Raising a lower bound for paired electrons, a few operators at a time: 8 electrons in 8 orbitals of nitrosomethane with its C–N bond stretched to 3.30 Å

Nitrosomethane (CH₃NO, SMILES CN=O), with its C–N bond stretched from 1.44 to 3.30 Å. Bond lengths in Å: N–O 1.21; C–H4, C–H5, C–H6 1.09. We keep 8 electrons in 8 localized RHF/6-31G* orbitals, and freeze the other 16. Filled in the mean field: 1 = σ(C–H6), 2 = σ(C–H4), 3 = σ(C–H5), 4 = σ(C–N). Empty: 5 = σ*(C–N–O), 6 = σ*(C–H6), 7 = σ*(C–H4), 8 = σ*(C–H5).

We keep only the states in which every orbital is empty or holds a pair (seniority zero), so that each orbital is a pseudospin. Let b_p remove the pair from orbital p, and n_p = b_p†b_p. Operators on different orbitals commute, b_p b_p = 0 and b_p b_p† = 1 − n_p. Then H = Σ ε_p n_p + Σ_(p<q) [V_pq n_p n_q + K_pq (b_p†b_q + b_q†b_p)], where ε is the energy of a pair, V the repulsion of two pairs and K the exchange integral. It is defined by these rounded values, in millihartree, and any others are zero.
ε1 = −6291, ε2 = −6305, ε3 = −6305, ε4 = −4237, ε5 = −4561, ε6 = −4580, ε7 = −4596, ε8 = −4596
V12 = 1584, V13 = 1584, V14 = 1038, V15 = 1260, V16 = 2233, V17 = 1592, V18 = 1592, V23 = 1597, V24 = 1044, V25 = 1261, V26 = 1588, V27 = 2233, V28 = 1603, V34 = 1044, V35 = 1261, V36 = 1588, V37 = 1603, V38 = 2233, V45 = 1189, V46 = 1024, V47 = 1030, V48 = 1030, V56 = 1244, V57 = 1247, V58 = 1247, V67 = 1594, V68 = 1594, V78 = 1606
K12 = 15, K13 = 15, K14 = 15, K15 = 22, K16 = 154, K17 = 20, K18 = 20, K23 = 15, K24 = 14, K25 = 21, K26 = 20, K27 = 154, K28 = 20, K34 = 14, K35 = 21, K36 = 20, K37 = 20, K38 = 154, K45 = 180, K46 = 11, K47 = 11, K48 = 11, K56 = 17, K57 = 17, K58 = 17, K67 = 19, K68 = 19, K78 = 19

E₀ is the lowest energy of this H for 4 pairs. Leaving out states can only raise the energy, so a lower bound for this H is not one for the whole active space. ⟨H⟩ is linear in the moments, the expectation values of normal-ordered products. As H is real, we can take the state to be real, so that a product and its adjoint have the same moment. Minimizing ⟨H⟩ over all values of the moments that meet a chosen set of necessary conditions is a semidefinite program, and gives a lower bound (the moment or sum-of-squares hierarchy, or bootstrap).

The conditions that we impose are:
- Products of occupations have the moments of some probability distribution over determinants with 4 pairs. Any other moment has the box bounds ±0.5.
- The square O†O has ⟨O†O⟩ ≥ 0 for every real combination O of the operators in a chosen basis, so that their moment matrix ⟨A†B⟩ is positive semidefinite. The basis can hold products of b, b† and n on up to two orbitals. The matrix has a block for each change in the number of pairs: b (with nb), b† (with nb†), b†b (with 1, n and nn), bb and b†b†. A moment enters the program when it first appears in H or in a condition, so a larger basis can bring new unknowns. So we test a candidate on the known part of its matrix, leaving out the operators whose products with it are new moments.

This H is small enough to diagonalize, so we do that first. To make a trial state, we take the main kets of the exact lowest state, and optimize and round their amplitudes. This trial state, which we don't normalize, gives an upper bound. Its kets list the orbitals that hold a pair.
ψ = 100|1 2 3 4⟩ − 44|1 2 3 5⟩ − 9|2 3 4 6⟩ − 9|1 3 4 7⟩ − 9|1 2 4 8⟩ + 4|2 3 5 6⟩ + 4|1 3 5 7⟩ + 4|1 2 5 8⟩ − |2 3 4 5⟩ + |3 4 6 7⟩ + |2 4 6 8⟩ + |1 4 7 8⟩
Its energy is U ≈ −15367.149, and its correlation energy, counted from its first ket, is 120. The orbitals hold 1.98, 1.98, 1.98, 1.68, 0.32, 0.02, 0.02 and 0.02 electrons. By the gap we mean U minus the lower bound, and by a gain or loss a rise or fall of the lower bound. We also use E₀ to judge our progress and decide when to stop.

We start with these operators in the basis:
Block b†: b1†, b2†, b3†, b4†, b5†, b6†, b7†, b8†
The bound is then −15430.7.

At each step we look for single operators or small groups that would rule out the current minimizer, and shortlist them, mainly by cheap estimates that use ψ. We try each candidate by solving again, and keep the one that raises the bound most per operator. Those that we show or work through are picked afterwards: the winner, and a sample that favours large gains and violations. Choices are made before rounding, and ties or very near ties are broken arbitrarily. Gains, losses and computed bounds follow from the rounded gaps, so a very small gain or loss shows as zero. Moments, matrix entries, weights and other diagnostics are each rounded from unrounded values, so they can disagree in the last digits, or show as zero when small. Numbers are computed in floating point unless they are called proved. Proved bounds are rounded outwards, and the windows between them come from the printed numbers, as do percentages. By the minimizer we mean the optimal moments, taken near their analytic centre if they aren't unique.

The dual solution is a certificate: it writes ⟨H⟩ as the bound plus nonnegative terms, such as weighted squares. A term's slack is its value in ψ, so the slacks add up to the gap and show where the bound, or ψ, falls short. In a tight certificate, an operator's square can therefore have a large weight only if the operator nearly annihilates ψ. A certificate's split into squares isn't unique, so squares that we quote in different places can come from different splits. If a square averages to −v at the minimizer, forcing it up to zero should raise the bound by about kv²/2, where k is its stiffness. A new operator often gains more than that, since it allows other squares too. One extra solve gives the stiffness of every square: 1/k = gᵀ(∇²Φ)⁻¹g, where g is the gradient of that average with respect to the independent moments, and Φ = −μ Σ log det is the interior-point solver's barrier, summed over the blocks and scalar inequalities, at the central path's point with μ = gap/200. These estimates can be a poor guide, so we leave them out at steps where box bounds account for much of the gap, and out of a step's table, or its set of worked examples, if that has an estimate far above the gap.

Step 1. The gap is 63.6. We try 31 candidates, and show 9.
(a) The minimizer has ⟨b7†b8⟩ = −0.29 (0.00 in ψ; coefficient 38 in ⟨H⟩, counting every term with this moment), ⟨n7⟩ = 0 and ⟨n7n8⟩ = 0. For O = n7b8† + 0.3 b7†,
⟨O†O⟩ = [⟨n7⟩ − ⟨n7n8⟩] + 0.09[1 − ⟨n7⟩] + 0.6⟨b7†b8⟩ = 0.000 + 0.090 − 0.174 = −0.084, against 0.10 in ψ.
Adding n7b8† would bring in 6 new moments, and give the enlarged matrix the lowest eigenvalue −0.082, whose eigenvector's square has stiffness 180, which suggests a gain of 0.6. It gains 1.6.
(b) The minimizer has ⟨b6†b7⟩ = −0.5 (0.00 in ψ; coefficient 38 in ⟨H⟩), ⟨n6⟩ = 0 and ⟨n6n7⟩ = 0. For O = n6b7† + n7b6†,
⟨O†O⟩ = [⟨n6⟩ − ⟨n6n7⟩] + [⟨n7⟩ − ⟨n6n7⟩] + 2⟨b6†b7⟩ = 0.00 + 0.00 − 1.00 = −1.00, against 0.02 in ψ.
Adding n6b7† and n7b6† would bring in 12 new moments, and give eigenvalue −0.71 and stiffness 20, so we expect 5.0. They gain 1.7, and separately they gain 1.7 and 1.7.
(c) For O = n7b6† + 0.4 b7†,
⟨O†O⟩ = [⟨n7⟩ − ⟨n6n7⟩] + 0.16[1 − ⟨n7⟩] + 0.8⟨b6†b7⟩ = 0.00 + 0.16 − 0.40 = −0.24, against 0.17 in ψ.
Adding n7b6† would bring in 6 new moments, and give eigenvalue −0.24 and stiffness 72, so we expect 2.1. It gains 1.7.
Gains from other candidates: n6 and b6†b7 → 1.7; b5, b6 and b7 → 9.8; b6 and b7 → 1.7; b6, b7 and b8 → 18.0; n7b5† → 0.0; n8b7† → 1.6.
We keep b6, b7 and b8. The new certificate has b6 in the square of b6 + 0.4 b7 + 0.4 b8, with weight 35, and its cross terms with b6 supply 28 of the coefficient 38 of ⟨b6†b7⟩ in ⟨H⟩.

Step 2. The gap is 45.6. We try 30 candidates, and show 9.
Terms with most slack, taking at most one from each block: 20(0.5 + ⟨b5†b7⟩) has 10; 20(0.5 + ⟨b5†b8⟩) has 10; 20(0.5 + ⟨b5†b6⟩) has 10.
(a) The minimizer has ⟨b5†b6⟩ = −0.5 (0.00 in ψ; coefficient 34 in ⟨H⟩), ⟨b5†b7⟩ = −0.5 (0.00 in ψ; coefficient 34 in ⟨H⟩), ⟨n5⟩ = 0.17, ⟨n6⟩ = 0, ⟨n7⟩ = 0 and ⟨b6†b7⟩ = 0. For O = b5 + 0.8 b6 + 0.8 b7,
⟨O†O⟩ = ⟨n5⟩ + 0.64⟨n6⟩ + 0.64⟨n7⟩ + 1.6⟨b5†b6⟩ + 1.6⟨b5†b7⟩ + 1.28⟨b6†b7⟩ = 0.17 + 0.00 + 0.00 − 0.80 − 0.80 + 0.00 = −1.43, against 0.17 in ψ.
Adding b5 would constrain ⟨b5†b7⟩, ⟨b5†b8⟩ and ⟨b5†b6⟩, whose box-bound terms have slack 10.0 + 10.0 + 10.0 = 30.0. It gains 29.9.
(b) The minimizer has ⟨n5n6⟩ = 0. For O = n6b5† + 0.4 b6†,
⟨O†O⟩ = [⟨n6⟩ − ⟨n5n6⟩] + 0.16[1 − ⟨n6⟩] + 0.8⟨b5†b6⟩ = 0.00 + 0.16 − 0.40 = −0.24, against 0.17 in ψ.
Adding n6b5† would bring in 6 new moments, and constrain ⟨b5†b6⟩, whose box-bound term has slack 10.0. It gains 9.8.
Gains from other candidates: n5 and b5†b7 → 10.0; b4 → 19.9; n8b3† → 3.8; n8b4† → 6.5; n5b6† → 2.4; n5b7† and n7b5† → 10.0; n7b5† → 9.8.
We keep b5.

Step 3. The gap is 15.67. We try 30 candidates, and show 10.
Slack in each block or other part of the certificate, leaving out any that rounds to zero: determinants 0.6, b 9.7, b† 5.4.
(a) The minimizer has ⟨n7⟩ = 0.000 (0.008 in ψ), ⟨b2†b7⟩ = −0.117 (−0.089 in ψ; coefficient 308 in ⟨H⟩) and ⟨n2n7⟩ = 0. For O = b2†b7 + 0.1,
⟨O†O⟩ = [⟨n7⟩ − ⟨n2n7⟩] + 0.01 + 0.2⟨b2†b7⟩ = 0.0000 + 0.0100 − 0.0234 = −0.0134, against 0.0002 in ψ.
Adding the constant and b2†b7 would give eigenvalue −0.013 and stiffness 43000, so we expect 3.6. They gain 3.41.
(b) The minimizer has ⟨n2⟩ = 0.99. For O = b7 + 0.1 b2,
⟨O†O⟩ = ⟨n7⟩ + 0.01⟨n2⟩ + 0.2⟨b2†b7⟩ = 0.0000 + 0.0099 − 0.0234 = −0.0135, against 0.0001 in ψ.
Adding b2 would give eigenvalue −0.014 and stiffness 39000, so we expect 3.8. It gains 4.35.
(c) The minimizer has ⟨n8⟩ = 0.000 (0.008 in ψ), ⟨b3†b8⟩ = −0.117 (−0.089 in ψ; coefficient 308 in ⟨H⟩) and ⟨n3n8⟩ = 0. For O = n8b3† + 0.1 b8†,
⟨O†O⟩ = [⟨n8⟩ − ⟨n3n8⟩] + 0.01[1 − ⟨n8⟩] + 0.2⟨b3†b8⟩ = 0.0000 + 0.0100 − 0.0234 = −0.0134, against 0.0001 in ψ.
Adding n8b3† would bring in 6 new moments, and give eigenvalue −0.021 and stiffness 17000, so we expect 3.7. It gains 3.44.
Gains from other candidates: the constant and b1†b6 → 3.32; n3 and b3†b8 → 3.44; b1 → 4.25; b3 → 4.35; b4 → 0.63; n6b1† → 3.34; n7b2† → 3.44.
We keep b2. To see why b7 and b2 go together, note that b7|1 3 4 7⟩ = b2|1 2 3 4⟩. These kets have amplitudes −9 and 100 in ψ, so they cancel in b7 + 0.09 b2. Its square averages to 0.000029 in ψ, against 0.0081 for b7 alone. The new certificate has b2 in the square of b7 + 0.15 b8 + 0.15 b6 + 0.09 b2 + …, with weight 382, and its cross terms with b2 supply 71 of the coefficient 308 of ⟨b2†b7⟩ in ⟨H⟩.

Step 4. The gap is 11.32. We try 24 candidates, and show 9.
Slack by part: determinants 0.5, b 6.6, b† 4.2.
(a) The minimizer has ⟨n8⟩ = 0.000 (0.008 in ψ), ⟨b3†b8⟩ = −0.117 (−0.089 in ψ; coefficient 308 in ⟨H⟩) and ⟨n3n8⟩ = 0. For O = b3†b8 + 0.1,
⟨O†O⟩ = [⟨n8⟩ − ⟨n3n8⟩] + 0.01 + 0.2⟨b3†b8⟩ = 0.0000 + 0.0100 − 0.0234 = −0.0134, against 0.0002 in ψ.
Adding the constant and b3†b8 would give eigenvalue −0.013 and stiffness 43000, so we expect 3.6. They gain 3.37.
(b) The minimizer has ⟨n3⟩ = 0.99. For O = n8 + 0.1 b8†b3,
⟨O†O⟩ = ⟨n8⟩ + 0.01[⟨n3⟩ − ⟨n3n8⟩] + 0.2⟨b3†b8⟩ = 0.0000 + 0.0099 − 0.0234 = −0.0135, against 0.0001 in ψ.
Adding b8†b3 and n8 would give eigenvalue −0.014 and stiffness 40000, so we expect 3.9. They gain 3.39.
(c) For O = b8 + 0.1 b3,
⟨O†O⟩ = ⟨n8⟩ + 0.01⟨n3⟩ + 0.2⟨b3†b8⟩ = 0.0000 + 0.0099 − 0.0234 = −0.0135, against 0.0001 in ψ.
Adding b3 would give eigenvalue −0.014 and stiffness 41000, so we expect 4.0. It gains 4.33.
Gains from other candidates: the constant and b1†b6 → 3.30; n1 and b1†b6 → 3.32; n3 and b3†b8 → 3.39; b1 → 4.25; n6b1† → 3.32; n8b3† → 3.39.
We keep b3. Note that b8|1 2 4 8⟩ = b3|1 2 3 4⟩. These kets have amplitudes −9 and 100 in ψ, so they cancel in b8 + 0.09 b3. Its square averages to 0.000029 in ψ, against 0.0081 for b8 alone. The new certificate has b3 in the square of b8 + 0.15 b7 + 0.15 b6 + 0.09 b3 + …, with weight 397, and its cross terms with b3 supply 74 of the coefficient 308 of ⟨b3†b8⟩ in ⟨H⟩.

Step 5. The gap is 6.99. We try 30 candidates, and show 8.
Terms with most slack: the square of b6 + 0.06 b7 + 0.06 b8 + 0.03 b5 + … with weight 407 has 3.4; the square of b1† + 0.41 b2† + 0.41 b3† + 0.36 b4† + … with weight 780 has 2.5.
The minimizer has ⟨n6⟩ = 0.000 (0.008 in ψ), ⟨b1†b6⟩ = −0.117 (−0.089 in ψ; coefficient 308 in ⟨H⟩) and ⟨n1⟩ = 0.99. For O = b6 + 0.1 b1,
⟨O†O⟩ = ⟨n6⟩ + 0.01⟨n1⟩ + 0.2⟨b1†b6⟩ = 0.0000 + 0.0099 − 0.0234 = −0.0135, against 0.0001 in ψ.
Adding b1 would give eigenvalue −0.014 and stiffness 44000, so we expect 4.3. It gains 4.72.
Other candidates:
add | lowest eigenvector of the enlarged matrix | eigenvalue −v | eigenvector's square in ψ | k | kv²/2 | gain
1, b1†b6 | b1†b6 + 0.1 | −0.013 | 0.0007 | 44000 | 3.7 | 3.71
b3†b2, n3, n2n3 | 0.7 b3†b2 − 0.5 n3 + 0.5 n2n3 | −0.0013 | 0.0060 | 38000 | 0.03 | 0.00
b4 | 0.5 b5 + 0.5 b7 + 0.5 b8 + 0.2 b4 + … | −0.015 | 0.0028 | 4200 | 0.47 | 0.69
n6b1† | 0.8 n6b1† + 0.5 b1† + 0.2 b6† | −0.021 | 0.0011 | 18000 | 4.0 | 3.74
n2b3†, n3b2† | 0.7 n2b3† − 0.7 n3b2† − 0.1 b2† + 0.1 b3† | −0.0022 | 0.011 | 11000 | 0.03 | 0.00
n7b4† | n7b4† + … | −0.00046 | 0.0018 | 27000 | <0.01 | 0.01
n7b8†, n8b7† | 0.7 n7b8† − 0.7 n8b7† + … | −0.0019 | 0.0080 | 21000 | 0.04 | 0.00
We keep b1. Note that b6|2 3 4 6⟩ = b1|1 2 3 4⟩. These kets have amplitudes −9 and 100 in ψ, so they cancel in b6 + 0.09 b1. Its square averages to 0.000028 in ψ, against 0.0081 for b6 alone. The new certificate has b1 in the square of b6 + 0.15 b7 + 0.15 b8 + 0.09 b1 + …, with weight 429, and its cross terms with b1 supply 79 of the coefficient 308 of ⟨b1†b6⟩ in ⟨H⟩.

Step 6. The gap is 2.265. We try 29 candidates, and show 9.
The off-diagonal moments that lower the minimizer's energy most, relative to ψ, are ⟨b4†b7⟩ = −0.022 (0.000 in ψ; coefficient 22 in ⟨H⟩), ⟨b4†b8⟩ = −0.022 (0.000 in ψ; coefficient 22 in ⟨H⟩), ⟨b4†b6⟩ = −0.022 (0.000 in ψ; coefficient 22 in ⟨H⟩) and ⟨b2†b6⟩ = −0.010 (0.000 in ψ; coefficient 40 in ⟨H⟩).
The minimizer has ⟨b4†b7⟩ = −0.022 (0.000 in ψ; coefficient 22 in ⟨H⟩), ⟨n2⟩ = 0.99, ⟨n4⟩ = 0.84, ⟨n5⟩ = 0.162, ⟨n7⟩ = 0.008, ⟨b2†b4⟩ = 0.01, ⟨b2†b5⟩ = −0.009, ⟨b2†b7⟩ = −0.088, ⟨b4†b5⟩ = −0.366 and ⟨b5†b7⟩ = −0.0027. For O = b7 + 0.9 b5 + 0.4 b4 + 0.1 b2,
⟨O†O⟩ = ⟨n7⟩ + 0.81⟨n5⟩ + 0.16⟨n4⟩ + 0.01⟨n2⟩ + 1.8⟨b5†b7⟩ + 0.8⟨b4†b7⟩ + 0.2⟨b2†b7⟩ + 0.72⟨b4†b5⟩ + 0.18⟨b2†b5⟩ + 0.08⟨b2†b4⟩ = 0.284 (diagonal) − 0.304 (cross terms) = −0.020, against 0.0003 in ψ.
Adding b4 would give eigenvalue −0.020 and stiffness 4200, so we expect 0.84. It gains 0.730.
Other candidates:
add | eigenvector | −v | in ψ | k | kv²/2 | gain
b8†b7, n8 | b8†b7 − 0.2 n8 | −0.00041 | 0.0080 | 9200 | 0.001 | 0.002
b8†b7, n8, n6n7 | 0.7 b8†b7 − 0.5 n8 + 0.5 n6n7 | −0.0014 | 0.0064 | 16000 | 0.016 | 0.007
n2b1† | n2b1† − 0.2 b2† + 0.05 b1† | −0.00042 | 0.0088 | 7700 | 0.001 | 0.002
n1b3† | n1b3† − 0.2 b1† + 0.05 b3† | −0.00044 | 0.0088 | 7700 | 0.001 | 0.002
n3b1† | n3b1† − 0.2 b3† + 0.05 b1† | −0.00042 | 0.0088 | 7700 | 0.001 | 0.002
n2b3†, n3b2† | 0.7 n2b3† − 0.7 n3b2† − 0.2 b2† + 0.2 b3† | −0.0023 | 0.011 | 4400 | 0.012 | 0.009
n6b8†, n8b6† | 0.7 n8b6† − 0.7 n6b8† + … | −0.0019 | 0.0080 | 8400 | 0.015 | 0.007
n7b8†, n8b7† | 0.7 n7b8† − 0.7 n8b7† + … | −0.0019 | 0.0080 | 8300 | 0.015 | 0.009
We keep b4.

With 8 operators added, the bound is −15368.684 and the gap is 1.535. We stop here, because little is left to gain in this way.

Gains from completing one block: b†b → 0.404; b → 0.394; b† → 0.400; bb → 0.000; b†b† → 0.000.
Putting every allowed operator into the basis would leave a gap of 1.131.

To see which of the first 5 choices still matter, we take each out of the final basis in turn:
operators | gain when added | loss if removed now
b6, b7, b8 | 18.0 | 62.1
b5 | 29.9 | 9.85
b2 | 4.35 | 4.83
b3 | 4.33 | 4.83
b1 | 4.72 | 4.76

For a proof in whole numbers, we take the conditions that we chose, and leave out operators or split blocks wherever that loses little. We then search for whole numbers near their sum-of-squares certificate for 20⟨H⟩, by lattice reduction and simulated annealing, having found nothing good enough for 10⟨H⟩. Each Gram matrix Z below is given by its lower triangle. It is positive semidefinite, since in Gaussian elimination every pivot is positive, and so Σ Z_AB ⟨A†B⟩ ≥ 0.

b7: 14051
b8: 339 14034
b6: 340 340 13838
b5: 288 289 290 794
b4: 169 171 174 349 154
b2: 1258 173 191 37 21 116
b3: 172 1257 192 39 22 30 116
b1: 160 159 1242 39 22 30 30 114
Pivots: 14051, 14026, 13822, 777, 0.19, 0.10, 0.11, 0.12

b1†: 20408
b3†: 270 20319
b2†: 270 270 20299
b4†: 278 258 259 7432
b5†: 401 381 383 3251 1433
b6†: 1838 208 209 46 50 169
b7†: 240 228 1822 51 52 40 168
b8†: 241 1823 227 49 51 40 41 168
Pivots: 20408, 20315, 20292, 7422, 0.23, 0.13, 0.12, 0.07

Subtract the averages of all these from 20⟨H⟩. For example, these coefficients of 20⟨H⟩ split as follows:
⟨b1†b4⟩: 600 = 44 (b) + 556 (b†)
⟨b1†b5⟩: 880 = 78 (b) + 802 (b†)
⟨b1†b6⟩: 6160 = 2484 (b) + 3676 (b†)
⟨b2†b7⟩: 6160 = 2516 (b) + 3644 (b†)
⟨b3†b8⟩: 6160 = 2514 (b) + 3646 (b†)
⟨b4†b5⟩: 7200 = 698 (b) + 6502 (b†)
The part of the remainder that has only occupations is −70396 − 105526⟨n1⟩ − 105917⟨n2⟩ − 105897⟨n3⟩ − 77462⟨n4⟩ − 90581⟨n5⟩ − 105269⟨n6⟩ − 105803⟨n7⟩ − 105786⟨n8⟩ + 31680⟨n1n2⟩ + 31680⟨n1n3⟩ + 20760⟨n1n4⟩ + 25200⟨n1n5⟩ + 44660⟨n1n6⟩ + 31840⟨n1n7⟩ + 31840⟨n1n8⟩ + 31940⟨n2n3⟩ + 20880⟨n2n4⟩ + 25220⟨n2n5⟩ + 31760⟨n2n6⟩ + 44660⟨n2n7⟩ + 32060⟨n2n8⟩ + 20880⟨n3n4⟩ + 25220⟨n3n5⟩ + 31760⟨n3n6⟩ + 32060⟨n3n7⟩ + 44660⟨n3n8⟩ + 23780⟨n4n5⟩ + 20480⟨n4n6⟩ + 20600⟨n4n7⟩ + 20600⟨n4n8⟩ + 24880⟨n5n6⟩ + 24940⟨n5n7⟩ + 24940⟨n5n8⟩ + 31880⟨n6n7⟩ + 31880⟨n6n8⟩ + 32120⟨n7n8⟩.
Its lowest values on determinants are −307378 on n1n2n3n4, −307377 on n1n2n3n5, −307280 on n2n3n5n6, −307267 on n1n2n4n8, −307266 on n1n2n5n8 and −307264 on n1n3n4n7.
Every other moment cancels.
So E₀ ≥ −307378/20. The computed bound was −15368.684, so this shorter proof gives up 0.216.

With the trial state, we have proved −15368.900 ≤ E₀ ≤ −15367.148, a window of 1.752, or 1.5% of ψ's correlation energy. Our earlier diagonalization gave E₀ ≈ −15368.280, so the lower bound is off by 0.620 and the upper by 1.132.